A moment bootstrap for the t–J model on the triangular lattice at n = 2/5

Spin-½ electrons move on an infinite two-dimensional lattice, and the operators c are projected so that no site is doubly occupied. The bond vectors, in the lattice basis, are (1,0), (0,1), (1,1). Each site has six bonds.

  H = Σ_bonds [−t T_ij + J(S_i·S_j − (1/4) n_i n_j)],

with T_ij = Σ_σ (c†_iσ c_jσ + h.c.), n_i = n_i↑ + n_i↓ and S_i the spin at i. Here t = 1 and J = 0.4. There are n = 2/5 electrons per site, and e is the ground-state energy per site. Which families of operators raise the lower bound on e most?

Bounds on e are rounded outwards (lower ones down, upper ones up), and a tiny safety margin can shift even round values. Gaps and percentages come from the rounded bounds.

For any operators O_a, the matrix ⟨O_a† O_b⟩ is positive semidefinite. The expectation values (moments) of a ground state averaged over the symmetries of H obey this. So the least energy of all symmetric moments that do, and that have the given density, is a lower bound, which a sum of squares certifies. Sites are named by position, so 10 is the site at (1,0). The equation of motion
  [c↑(11), H] = −[c↑(00) + c↑(01) + c↑(10) + c↑(12) + c↑(21) + c↑(22)] − 0.1 [n(00) + n(01) + n(10) + n(12) + n(21) + n(22)] c↑(11) + 0.2([S(00) + S(01) + S(10) + S(12) + S(21) + S(22)]·σ c(11))↑ + 0.5 n(11) [c↑(00) + c↑(01) + c↑(10) + c↑(12) + c↑(21) + c↑(22)] − (S(11)·σ [c(00) + c(01) + c(10) + c(12) + c(21) + c(22)])↑
suggests which O to try, with σ the Pauli matrices.

Positive density matrices on single bonds, kept throughout, give e ≥ −2.4001. At that optimum the amplitudes g = ⟨c†_i↑ c_j↑⟩ around a site have Σg² = 6 × 0.200² ≈ 0.240, above Pauli's limit ⟨n↑⟩(1 − ⟨n↑⟩) = 0.200 × 0.800 ≈ 0.160. Operators are taken from windows: those of radius 0 to 2, counted in bonds, around the sites 00 01 02 11 12 hold 5, 16 and 33 sites. Taking as O every c_i and c†_i in the largest window gives −1.6913. That optimum has Σg² = 6 × 0.1262² ≈ 0.096. The site is empty, spin up or spin down with probabilities 0.600, 0.200 and 0.200, and Cauchy–Schwarz limits Σg² to 0.600 × 0.200 ≈ 0.120. With windows of radius 0, 1 and 2 this bound is −2.1038, −1.7353 and −1.6913.

Upper bounds come from trial states. Uncorrelated sites, filled at random, have energy −0.048. A Fermi sea with one fixed spin direction on each site (a net spin of 0.20 per site) gives e ≤ −1.0324. Separate strips holding 5/6 of the bonds, in matrix-product states of bond dimension 120, give e ≤ −1.1873. A gap is the distance from a lower bound to −1.1873, relative to the energy −0.048 + 1.1873 = 1.1393 gained over the uncorrelated sites.

Each round now tries every remaining family and keeps the best. One-site operators fill the window of radius 2, and the others that of radius 1, which has 34 bonds. Here a pair i, j is a bond; l is two bonds from i; ñ_i = n_i − 2/3. Adjoints and all spin components are included. The 5-site ρ is the density matrix of the sites 00 01 02 11 12. Trials above a size limit were skipped. Each entry is the rise of the rounded lower bound, in percent of the distance 0.5040 from −1.6913 to the upper bound, and 0 stands for anything under 0.05.
family | new moments at first | round 1 | round 2 | round 3
{n_i, S_i, c†_i c_j} | 173 | 23.3 | 0.8 | 1.1
c_i c_j | 54 | 0 | 0 | 0
ñ_i c_j | 126 | 28.4 | 1.2 | 1.6
S_i c_j | 205 | 54.3 | kept | kept
S_i S_j | 76 | 0 | 0 | 0
ñ_i ñ_j | 29 | 0 | 0 | 0
ñ_i c_l | 250 | 0.2 | 0.1 | not tried
S_i c_l | 420 | 1.0 | 1.7 | kept
5-site ρ | 263 | 30.7 | 1.1 | 1.3
Most of what 5-site ρ offered in round 1 is also supplied by S_i c_j. Most of what ñ_i c_j offered in round 1 is also supplied by S_i c_j.

In the ladder each row adds to those above it. The last columns are some uncertified means at one optimum. Sums and limits use their unrounded values.
added | moments | largest matrix | seconds for this solve alone | lower bound | gap | T_ij | S_i·S_j | n_i n_j | Σg² | its Cauchy–Schwarz limit
bonds only | 4 | 2 | <0.1 | −2.4001 | 106% | 0.800 | 0.000 | 0.000 | 0.240 | 0.120
c_i | 18 | 33 | <0.1 | −1.6913 | 44% | 0.505 | −0.111 | 0.148 | 0.096 | 0.120
S_i c_j | 223 | 101 | 0.6 | −1.4178 | 20% | 0.440 | −0.038 | 0.173 | 0.073 | 0.120
S_i c_l | 954 | 187 | 8 | −1.4090 | 19% | 0.437 | −0.038 | 0.174 | 0.072 | 0.120
ñ_i c_j | 1380 | 255 | 17 | −1.4007 | 19% | 0.439 | −0.038 | 0.126 | 0.072 | 0.120

From the bound −1.4007 after round 3, leaving out c_i costs 0.1803; S_i c_j costs 0.1457; S_i c_l costs 0.0112; ñ_i c_j costs 0.0083.

The gap 0.2134 of the best bound splits among the terms of H by the difference of their uncertified means:
term | coefficient per site | mean in the bound | in the best trial state | part of the gap
T_ij | −3 | 0.4390 | 0.3687 | 0.211
S_i·S_j | 1.2 | −0.0381 | −0.0346 | 0.004
n_i n_j | −0.3 | 0.1260 | 0.1324 | −0.002

Result: −1.4007 ≤ e ≤ −1.1873, a gap of 19%. The best mean-field energy found, −1.0324, is too high by 0.1549 to 0.3683.